A two-dimensional donor with Rashba and Dresselhaus couplings, in an in-plane Zeeman field

In effective atomic units, H = ½p² − σ_yp_x − σ_x − 1/r, with Pauli matrices σ. The Rashba and Dresselhaus constants are 0.5 and −0.5, with x along [110]. Enclose E, the lowest level with even parity under x → −x combined with σ_x, in the 2D continuum.

Bounds, including intermediate ones, are rounded outwards (lower ones down, upper ones up), and each ε up to which W ≥ 0 is proved is rounded down. Gaps and percentages come from the printed numbers.

Without the attraction, H₀ has the lowest band ½p² − √(p_x² + 1²). At its minimum the spin lies along the field, and the energy is E₀ = −1. Below, a label (m, spin) stands for its normalized projection on the mirror sector, so that m = 0 with ↑ has the spinor (|↑⟩ + |↓⟩)/√2.

Absorbing the coupling into a matrix gauge field costs at most 1/2, so the diamagnetic inequality gives E ≥ −2 − 0.5 − 1 = −3.5. Giving 0.335p² to the attraction puts its lowest level in this sector, n = 1/2, at −2/0.67. Then the band of H₀ − 0.335p² starts at −1²/0.66 − 0.33·1²/2 ≥ −1.681. Together, E ≥ −4.667. From above, the trial function e^(−λr) with n, m, spin = 1/2, 0, ↑ has ⟨H⟩ = 0.5λ² − 2λ − 1, and λ = 2 gives E ≤ −3.

To prove E ≥ ε, show that H − ε has no negative eigenvalue. For a share t of the kinetic energy, write H − ε = [t(p² + λ²)/2 − 1/r] + W. The bracket is diagonal in the Sturmians, which are Coulomb functions with the common exponent λ and ⟨1/r⟩ = 1. Its entries are tλn − 1, with n = radial nodes + |m| + ½, so only the first few are negative. If W ≥ 0, then W ≥ WP(PWP)⁻¹PW for any projector P (Aronszajn), and with P on a few Sturmians that leaves a finite matrix. For one function φ, with w = ⟨s, Wφ⟩ on each Sturmian s, the determinant changes sign, so that one negative eigenvalue is lifted, if ⟨φ, Wφ⟩ + Σw²/(tλn − 1) < 0. Sturmians left out of a table have w = 0.

Take t = 0.62, λ = 2.5 and ε = −3.52. Then the band of H₀ − 0.31p² starts at −1²/0.76 − 0.38·1²/2 ≥ −1.50579. That is at least ε + tλ²/2 = −1.5825, so W ≥ 0. For the single Sturmian φ with n, m, spin = 1/2, 0, ↑,
  Wφ = [0.475/r + 0.395 − σ_yp_x − σ_x]φ.
The table has each operator's element between s and φ at λ = 1. By scaling, w is their sum with the weights 0.395/2.5 = 0.158, −1 and −1/2.5 = −0.4, plus 0.475 for s = φ.
s (n, m, spin) | overlap | σ_yp_x | σ_x | w | tλn − 1 | w²/(tλn − 1)
1/2, 0, ↑ | 1/2 | 0 | 1/2 | 0.3540 | −0.225 | −0.5570
3/2, 0, ↑ | −1/2 | 0 | −1/2 | 0.1210 | 1.325 | 0.01105
3/2, 1, ↑ | 0 | √2/4 | 0 | −0.3536 | 1.325 | 0.09436
3/2, 1, ↓ | 0 | −√2/4 | 0 | 0.3536 | 1.325 | 0.09436
The last column and ⟨φ, Wφ⟩ = 0.3540 add up to −0.0032 < 0. That lifts the bracket's only negative entry, so E ≥ −3.52.

A mixture φ = Σ c·s does better, at t = 0.59, λ = 2.5 and ε = −3.33. Then the band of H₀ − 0.295p² starts at −1²/0.82 − 0.41·1²/2 ≥ −1.42452. That covers ε + tλ²/2 = −1.48625. With ⟨X⟩ for ⟨s, Xφ⟩ at λ = 2.5,
  w = ⟨s, Wφ⟩ = 1.025·n·c + 0.205⟨1⟩ − ⟨σ_yp_x⟩ − ⟨σ_x⟩.
s (n, m, spin) | c | ⟨1⟩ | ⟨σ_yp_x⟩ | ⟨σ_x⟩ | w | tλn − 1 | w²/(tλn − 1)
1/2, 0, ↑ | 20 | 4.200 | 1.414 | 4.200 | 5.497 | −0.2625 | −115.1
3/2, 0, ↑ | −1 | −4.600 | 0 | −4.600 | 2.120 | 1.2125 | 3.707
3/2, 1, ↑ | 2 | 1.200 | 7.071 | −1.200 | −2.550 | 1.2125 | 5.363
3/2, 1, ↓ | −2 | −1.200 | −7.071 | 1.200 | 2.550 | 1.2125 | 5.363
5/2, 0, ↑ | 0 | 0.4000 | −1.414 | 0.4000 | 1.096 | 2.6875 | 0.45
5/2, 1, ↑ | 0 | −0.6928 | −0.6124 | 0.6928 | −0.2224 | 2.6875 | 0.018
5/2, 1, ↓ | 0 | 0.6928 | 0.6124 | −0.6928 | 0.2224 | 2.6875 | 0.018
5/2, 2, ↑ | 0 | 0 | −1.732 | 0 | 1.732 | 2.6875 | 1.116
5/2, 2, ↓ | 0 | 0 | −1.732 | 0 | 1.732 | 2.6875 | 1.116
Here Σ cw = 97.62 and the last column sums to −97.95. Their total is negative, so E ≥ −3.33.

Now P takes all Sturmians with n ≤ N. The upper bound is Rayleigh–Ritz's in the same shells, with its own λ, and both are checked in interval arithmetic.
N | functions | λ | t | lower | upper | gap/binding | seconds, given λ
1/2 | 1 | 2.6 | 0.6 | −3.50 | −3.00 | 0.22 | 0.009
3/2 | 4 | 2.5 | 0.599 | −3.3214 | −3.297 | 0.011 | 0.01
5/2 | 9 | 2.5 | 0.598 | −3.31713 | −3.3154 | 7.5e-4 | 0.01
9/2 | 25 | 2.5 | 0.598 | −3.3166641 | −3.3166601 | 1.7e-6 | 0.01
13/2 | 49 | 2.5 | 0.59 | −3.3166630907 | −3.3166630822 | 3.7e-9 | 0.01
The binding energy obeys 2.3166630822 ≤ E₀ − E ≤ 2.3166630907, and relative gaps use its lower end. The earlier lower bounds fall short of the best upper one by 7.9% (diamagnetic inequality), 58% (shared kinetic energy), 8.8% (one-function projection) and 0.58% (mixture).

Perturbation theory from −2 adds −1 at first order, and −0.5 (|m| = 1) at second order. Its total, −3.500, is below the best lower bound by 7.9% of the binding energy.

At N = 5/2 and λ = 2.5, a small t leaves more Sturmians with tλn < 1, and a large t makes W ≥ 0 fail sooner:
t | 1/(tλ) | W ≥ 0 is proved up to ε = | lower
0.06 | 6.67 | −1.190 | none found
0.1 | 4.00 | −1.319 | none found
0.3 | 1.33 | −2.002 | −3.3210
0.598 | 0.669 | −3.314 | −3.31713
0.79 | 0.506 | −4.955 | −4.96

The best Ritz function's moments (uncertified), with the first trial's in brackets, are ⟨1/r⟩ ≈ 4.19 (4.00), ⟨r⟩ ≈ 0.467 (0.500), ⟨σ_yp_x⟩ ≈ 0.673 (0) and ⟨σ_x⟩ ≈ 0.883 (1.00). The weights of abs(m) = 0, 1 and 2 are 0.9373, 0.0582 and 0.0044, with the rest at higher abs(m).

Varying the Zeeman field:
Zeeman field | E₀ | binding at least | at most
0 | −0.5 | 1.9999 | 2.0001
0.5 | −0.625 | 2.2631 | 2.2632
1 | −1 | 2.3166 | 2.3167
2 | −2 | 2.2316 | 2.2317
4 | −4 | 2.1517 | 2.1518
So the binding energy isn't monotonic in it.

The sector's lowest level of H + gσ_x is concave in g, and its slope is the mean ⟨σ_x⟩. So the chords between lower bounds at ±g and E ≤ −3.3166630822 enclose that mean.
g | lower at g | lower at −g | mean ≥ | ≤
0.3 | −3.0560360543 | −3.5851631278 | 0.868 | 0.896
0.03 | −3.2902035984 | −3.3432004441 | 0.8819 | 0.8846
0.003 | −3.3140135960 | −3.3193133640 | 0.88316 | 0.88343